Free energy of a spin-1/2 Heisenberg cluster of seven sites

Quantum spins a, b, c, d, e, f, g of size 1/2 have H = ΣJ S·S′ = a·e + b·f + c·d + c·g + d·e − (b·c + b·e + f·g). With ħ and Boltzmann's constant 1, bound F = −T ln Z at T = 1/2.

Bounds are rounded outwards (lower ones down, upper ones up), and the gaps between them come from the printed numbers.

There are 2⁷ = 128 states. With X = S(S + 1) = 3/4, the means mₙ of Hⁿ over them are m₁ = 0, m₂ = ΣJ²XX′/3 = (5×(3/4)² + 3×(3/4)²)/3 = 3/2 and, with no triangles, m₃ = −ΣJ³XX′/6 = −(5×(3/4)² − 3×(3/4)²)/6 = −3/16. Exact integer traces give the next ones as 6, −135/64, 8793/256, −11361/512.

Adding angular momenta, e·(a + d) ≥ −1, −b·(c + e) ≥ −1/2, b·f ≥ −3/4, c·(d + g) ≥ −1 and −f·g ≥ −1/4, so H ≥ −7/2. Likewise e·(a + d) ≤ 1/2, −b·(c + e) ≤ 1, b·f ≤ 1/4, c·(d + g) ≤ 1/2 and −f·g ≤ 3/4, so H ≤ 3.

Z/128 is the mean over the spectrum of φ(x) = exp(−2x), whose derivatives alternate in sign. A Gauss, Radau or Lobatto rule replaces the spectrum by a few weighted nodes with the same first K moments. It fixes none, one or both of those two ends as nodes, and the others are the roots of an orthogonal polynomial. By Hermite's remainder it overestimates Z if it has a node at −7/2, and otherwise underestimates it.
K = 2: Radau gives (6/55) φ(−7/2) + (49/55) φ(3/7) ≈ 119.6 + 0.4, so F ≥ −4.820.
   Radau gives (6/7) φ(−1/2) + (1/7) φ(3) ≈ 2.330 + 0.0004, so F ≤ −2.849.
K = 3: Lobatto gives (42/715) φ(−7/2) + 0.8549 φ(−1/16) + (55/637) φ(3) ≈ 64.42 + 0.97 + 0.0002, so F ≥ −4.517.
   Gauss, from the roots of 8x² + x − 12, gives 0.4745 φ((−1 − √385)/16) + 0.5255 φ((−1 + √385)/16) ≈ 6.248 + 0.051, so F ≤ −3.346.
K = 4: Radau, from the roots of 440x² − 316x − 501, gives (159/5995) φ(−7/2) + 0.6008 φ(−0.7668) + 0.3727 φ(1.485) ≈ 29.09 + 2.78 + 0.02, so F ≥ −4.158.
   Radau, from the roots of 112x² + 120x − 115, gives 0.31040 φ(−1.6819) + 0.6473 φ(0.6105) + (53/1253) φ(3) ≈ 8.970 + 0.191 + 0.0001, so F ≤ −3.533.
K = 5: Lobatto, from the roots of 1674x² + 383x − 1807, gives 0.016408 φ(−7/2) + 0.4393 φ(−1.160) + 0.5152 φ(0.9308) + 0.02909 φ(3) ≈ 17.99 + 4.47 + 0.08 + 7×10⁻⁵, so F ≥ −3.984.
   Gauss, from the roots of 2544x³ + 736x² − 10084x − 627, gives 0.16893 φ(−2.1114) + 0.62132 φ(−0.06196) + 0.20975 φ(1.884) ≈ 11.525 + 0.703 + 0.005, so F ≤ −3.678.
K = 6: Radau, from the roots of x³ − 0.7874x² − 3.191x + 0.9795, gives 0.009637 φ(−7/2) + 0.2741 φ(−1.596) + 0.5710 φ(0.2936) + 0.1453 φ(2.090) ≈ 10.57 + 6.67 + 0.32 + 0.002, so F ≥ −3.859.
   Radau, from the roots of x³ + 1.4993x² − 2.6674x − 1.4889, gives 0.10921 φ(−2.3618) + 0.53226 φ(−0.4723) + 0.34006 φ(1.335) + 0.018469 φ(3) ≈ 12.294 + 1.369 + 0.024 + 5×10⁻⁵, so F ≤ −3.734.

Twenty traces took <0.01 s. Gaps are relative to −T ln 128 − F, which is 1.36 at the last row's midpoint, and some odd K are skipped.
K | F ≥ | F ≤ | gap
6 | −3.859 | −3.734 | 9.2%
7 | −3.815 | −3.766 | 3.6%
8 | −3.791 | −3.775 | 1.2%
9 | −3.7844 | −3.7798 | 0.34%
10 | −3.7817 | −3.7806 | 0.081%
12 | −3.781084 | −3.781037 | 0.0035%
14 | −3.7810535 | −3.7810523 | 8.8×10⁻⁵%
For the lower bound at K = 6, the bond-by-bond floor −9/2 gives −4.006, and the floor −3.04 from a certified diagonalization gives −3.811.

The susceptibility has χT = tr M²e^(−H/T)/Z, with M = ΣSᶻ. The same rules bound that trace, on the spectrum weighted by M², and it is divided by the opposite bound on Z. The mean of M² over all states is ΣX/3 = 7/4, that of M²H is (2/9)ΣJXX′ = 1/4, and higher powers of H give 15/8, 5/8, 187/32, 759/256. With K = 12:
T | F ≥ | F ≤ | χT ≥ | χT ≤
2 | −10.083 | −10.082 | 1.540 | 1.541
1 | −5.598 | −5.597 | 1.229 | 1.230
1/2 | −3.782 | −3.781 | 0.701 | 0.703
1/4 | −3.256 | −3.248 | 0.32 | 0.36
1/8 | −3.23 | −3.11 | 0.07 | 0.95